Local-energy lower bounds in the Pᵉ sector of charges −1, −1, +2 with masses 4, 1, ∞

Particles 1, 2 and 3 have charges −1, −1, +2 and masses 4, 1, ∞, and move in continuous space. With ħ = 1,
H = p₁²/8 + p₂²/2 − 2/r₁ − 2/r₂ + 1/r₁₂,
where r₁ and r₂ are measured from particle 3.
The Pᵉ sector has L = 1 and even parity. It has no s orbitals, so its continuum starts at E∞ = −2, the 2p energy of the pair (1, 3). Bound the bottom E₁ of its spectrum from below without knowing any higher level, with gaps relative to the binding energy B = E∞ − E₁.

Bounds and the final range are rounded outwards (lower ends down, upper ends up). Gaps come from the printed numbers.

Barta's inequality. Every function of the sector with L_z = 1 is A times a function of r₁, r₂, r₁₂, with wⱼ = xⱼ + iyⱼ and A = w₁z₂ − z₁w₂. Take φ = N exp(−S) with N = A, which needn't be normalizable. Writing ψ = φf gives ⟨H⟩ = ∫ |φ|² Σᵢ|∇ᵢf|²/(2mᵢ) + ⟨Hφ/φ⟩, so E₁ is at least the infimum of the local energy Hφ/φ = V + Σᵢ(ΔᵢS − |∇ᵢS|² + 2∇ᵢS·∇ᵢN/N)/(2mᵢ), as the kinetic energy annihilates N. The poles of the potential V cancel if S's slope in each distance is exactly that pair's reduced mass times its attraction, divided by 1 plus the order of N's zero where that pair meets, here 4 × 2/2, 1 × 2/2 and −0.8 × 1/2. That gives S₀ = 4r₁ + r₂ − 0.4r₁₂ and, with θᵢ the angle at particle i,
Hφ/φ = −2.6 + 0.4 cos θ₁ + 0.4 cos θ₂.
This is least on a straight line, since a stationary triangle would need all three cosines' coefficients to share a strict sign. With particle 1, 2 or 3 in the middle it is −2.6, −2.6 or −1.8, so E₁ ≥ −2.6. Dropping the repulsion gives −2.5, which is better. From above, 140 Hylleraas terms give E₁ ≤ −2.129817, which sets the scale B ≈ 0.1298.

Cubic corrections. Take S = S₀ + P/(ℓ² + r₁² + r₂²) with ℓ = 1, where the cubic P leaves those slopes unchanged wherever two particles meet. Hφ/φ is concave in P, so the best P solves a convex problem. Its terms were dropped one at a time, always the one least missed on a sample of triangles. The table admits them in the reverse order, and gives the best bound so far:
term added | E₁ ≥ | gap/B
r₁³ | −2.6 | 3.6
r₂² | −2.6 | 3.6
r₂(r₁² − r₁₂²) | −2.463 | 2.6
r₂³ | −2.287 | 1.2
[r₁r₂(r₁ + r₂ − r₁₂) + r₁₂(r₁² + r₂²)/2] | −2.272 | 1.1
r₁(r₂² − r₁₂²) | −2.268 | 1.1
r₁₂³ | −2.1914 | 0.47
r₁² | −2.1649 | 0.27
r₁₂(r₁² − r₂²) | −2.1643 | 0.27
r₁₂² | −2.1603 | 0.23
With all the terms, ℓ = 0.4 gives −2.1716, ℓ = 3 gives −2.1785 and ℓ = 8 gives −2.238.

Certificates. Clearing denominators turns Hφ/φ − E into a polynomial of degree 11, and its Bernstein coefficients are checked to be nonnegative on boxes of size and shape that cover all triangles, however large. With P's coefficients rounded, which can cost a little,
P = 0.82r₂² − 0.34r₁³ − 0.25r₂(r₁² − r₁₂²) proves E₁ ≥ −2.464;
P = 0.2r₂² − 0.43r₁³ − 0.16r₂³ − 0.23r₂(r₁² − r₁₂²) proves E₁ ≥ −2.288;
P = 0.4501r₁² + 0.2802r₂² − 0.6329r₁³ − 0.3611r₂³ − 0.146r₁₂³ − 0.1668r₁(r₂² − r₁₂²) − 0.3577r₂(r₁² − r₁₂²) + 0.2432[r₁r₂(r₁ + r₂ − r₁₂) + r₁₂(r₁² + r₂²)/2] proves E₁ ≥ −2.165. On a few triangles, the local energy of S₀ compares as follows with that for the last P, whose three parts use the unrounded slopes:
r₁, r₂, r₁₂ | Hφ/φ for S₀ | S's three slopes | V | terms linear in S | quadratic term | Hφ/φ
0.3, 0.6, 0.3 | −2.600 | 4.03, 0.971, −0.310 | −6.667 | 7.357 | −2.577 | −1.887
0.3, 0.6, 0.9 | −1.800 | 4.06, 1.13, −0.309 | −8.889 | 9.610 | −2.092 | −1.371
0.3, 1.5, 1.8 | −1.800 | 4.01, 0.819, −0.140 | −7.444444 | 7.488767 | −2.102180 | −2.057857
0.6, 0.3, 0.3 | −2.600 | 3.87, 1.03, −0.334 | −6.667 | 7.228 | −2.499 | −1.938
0.6, 3, 3 | −2.168 | 3.97, 0.623, −0.0334 | −3.667 | 3.663 | −2.139 | −2.143
0.9, 1.2, 1.5 | −2.040 | 3.73, 0.917, −0.165 | −3.22222 | 3.14975 | −1.96420 | −2.03667
1.5, 0.6, 1.2 | −2.355 | 3.44, 1.08, −0.238 | −3.833 | 4.175 | −1.991 | −1.649
1.8, 2.4, 3 | −2.040 | 3.57, 0.862, −0.0946 | −1.611 | 1.513 | −1.850 | −1.948

What holds the cubic bound down at ℓ = 1. The dual optimum (uncertified) is a distribution over the triangles where Hφ/φ is least. Each row merges nearby triangles and shows the heaviest:
weight | r₁, r₂, r₁₂
54% | 0.66, 1.94, 2.18
16% | infinitely large, as 1.00 : 0.84 : 0.16 (flat)
16% | 0.01, 2.63, 2.62 (flat)
13% | infinitely large, as 0.03 : 0.97 : 1.00 (flat)
1% | 0.975, ≈ 0, 0.975 (flat)
< 1% | all others

Higher degrees. Take S = S₀ + P/(ℓ² + r₁² + r₂²)ⁿ, with P of degree 2n + 1 and ℓ from a coarse scan:
n | coefficients | ℓ | E₁ ≥ | gap/B | seconds
1 | 10 | 1 | −2.1603 | 0.23 | 1
2 | 40 | 1 | −2.13194 | 0.016 | 8
3 | 98 | 2 | −2.1302 | 0.0030 | 50
So −2.1302 ≤ E₁ ≤ −2.129817. The binding energy lies between 0.129817 and 0.130200.